Temple's bound for He₂H⁴⁺ as a piece of the body-centred cubic lattice

Nuclei 1–3, of charges 1, 2, 2, are fixed at (0,0,1), (1,1,0) and (1,1,2), in units of 4/√3. An electron in ℝ³, at distances r₁, r₂, r₃ from them, has H = −½Δ − 1/r₁ − 2/r₂ − 2/r₃ in atomic units. We enclose its ground energy E from a trial function's mean ⟨H⟩ and variance σ².

Bounds are rounded outwards (lower ones down, upper ones up), and gaps come from the printed numbers. Each basis's ⟨H⟩ and Eckart's numerator are rounded up, and ρ and Eckart's denominator down.

The point group C₂v makes the sites within {2,3} equivalent. The distances, which the sums use unrounded, are
site | to 1 | to 2 | to 3 | others' charge/distance, summed | ⟨H⟩ in its 1s orbital
1 | 0 | 4 | 4 | 1.00 | −1.50
2 | 4 | 0 | 4.62 | 0.683 | −2.68

The ground state has no node, so the group leaves it unchanged, and all trial functions below are invariant too. If ρ is at most the next level of that symmetry, then ⟨(H−E)(H−ρ)⟩ ≥ 0, so E ≥ ⟨H⟩ − σ²/(ρ − ⟨H⟩) once ⟨H⟩ < ρ. Birman–Schwinger with N Sturmian shells on each of the 3 sites and a bounded tail certifies these floors under the first three such levels:
N | lowest | second | third | time
2 | −4.51 | −2.73 | −2.04 | 20 ms
4 | −3.39 | −1.73 | −1.52 | 20 ms
6 | −2.98 | −1.63 | −1.40 | 30 ms
8 | −2.84 | −1.60 | −1.37 | 70 ms
12 | −2.75 | −1.59 | −1.35 | 0.5 s
17 | −2.711 | −1.581 | −1.343 | 4.8 s
So take ρ = −1.59.

As a first trial function u, add up
3e^(−0.4rᵢ²) + 10e^(−2rᵢ²) + 7e^(−12rᵢ²) for i = 2,3.
With T = −½Δ and V = T − H, normalized u has ⟨T⟩ = 1.83, ⟨V⟩ = 4.50, ‖Tu‖² = 12.48, 2⟨Tu,Vu⟩ = 35.51 and ⟨V²⟩ = 33.52. So ⟨H⟩ is in [−2.67, −2.66] and σ² = ‖Hu‖² − ⟨H⟩² ≈ 12.48 − 35.51 + 33.52 − 7.09, from unrounded integrals, is at most 3.40, which gives E ≥ −2.67 − 3.40/1.07 ≥ −5.85.

Now give each site Gaussians with exponents 0.1×2.5ʲ, j = 0–31 for s, 1–10 for p, 1–6 for d and 2–4 for f, and keep their combinations of that symmetry; the interval integrals take 2.1 s. Temple uses the Ritz vector, and Lehmann's bound is Temple's maximized over the basis, which grows in j or in angular momentum, whichever gives the smaller σ². The split is the percentage of σ² within 0.06 of a site, from 0.06 to 0.6, and beyond 0.6 (uncertified).
basis | size | ⟨H⟩ | σ² ≤ | split | Temple | Lehmann | its gap/(−E)
s, j≤3 | 8 | −2.515 | 4.04 | 40/53/7 | −6.89 | −4.69 | 81%
s, j≤6 | 14 | −2.680 | 2.87 | 88/12/<1 | −5.32 | −4.04 | 51%
s, j≤10 | 22 | −2.685 | 0.573 | 98/1/1 | −3.21 | −3.11 | 16%
s, j≤15 | 32 | −2.6857 | 0.0649 | 91/1/8 | −2.745 | −2.744 | 2.2%
s, j≤20 | 42 | −2.6857 | 0.0119 | 51/5/44 | −2.697 | −2.696 | 0.38%
s, j≤25 | 52 | −2.68570 | 0.00645 | 10/9/81 | −2.6916 | −2.6910 | 0.20%
sp, j≤25 | 82 | −2.688847 | 0.00111 | 55/2/43 | −2.68986 | −2.68977 | 0.034%
sp, j≤31 | 94 | −2.688847 | 0.000544 | 8/3/89 | −2.68935 | −2.68925 | 0.015%
spd, j≤31 | 124 | −2.689014 | 0.000156 | 27/7/66 | −2.68916 | −2.68915 | 0.0051%
spdf, j≤31 | 142 | −2.6890281 | 0.000123 | 34/9/57 | −2.689141 | −2.689125 | 0.0036%
In the last row Temple's bound is 0.000123/1.10 ≈ 0.00011 under ⟨H⟩, and beats the Sturmian floor −2.711.

Raising the top exponent from 954 to 93132 divides σ² by 8.8 and lifts Temple's bound by 0.47, while the unrounded ⟨H⟩ moves by 2×10⁻⁵. A missing cusp costs variance in proportion to (charge × ψ)² at the site. The best ψ has |ψ| = 0.0046 at {1} and |ψ| = 1.1 at {2,3}, which, counting every site, predicts shares of <1% and 100%; within 0.06 of the sites, the row s, j≤10 has <1% and 100%. In the row s, j≤3, Lehmann's vector cuts Temple's error, measured from −2.6890281, 2.1-fold although only 55% of it is the wanted state; 23% is the last row's second Ritz state, at −1.58.

Leaving out some of the 142 functions moves the two unrounded bounds as follows:
left out | ⟨H⟩ rises by | Lehmann falls by
j>10 | 2.2×10⁻⁵ | 0.25
exponents up to 0.25 | 0.0057 | 0.0033
p | 0.0028 | 0.0013
d | 0.00016 | 0.00012
f | 1.4×10⁻⁵ | 1.7×10⁻⁵
those on {1} | 1.5×10⁻⁵ | 8.0×10⁻⁶
those on {2,3} | 1.1 | 7.5

The second level's floor from N = 2, −2.73, is under E itself and can't serve as ρ. With ρ = −1.73 from N = 4, Temple's last gap would be 0.00013 in place of 0.00011. Ignoring symmetry, ρ couldn't exceed the first excited level, about −2.68288 (uncertified), which would widen the gap at least 178-fold. Lehmann's method with two levels under ρ = −1.35 gives E ≥ −2.689107. Its floor for the second level of this symmetry, with the second Ritz value, puts that level in [−1.5810, −1.5771], which is [1.1080, 1.1121] above E. By Eckart's inequality, at most (⟨H⟩ − E)/(ρ − E) ≤ 7.9×10⁻⁵/1.09 ≤ 7.3×10⁻⁵ of the last Ritz vector's squared norm lies outside the true state. Altogether −2.689107 ≤ E ≤ −2.6890281.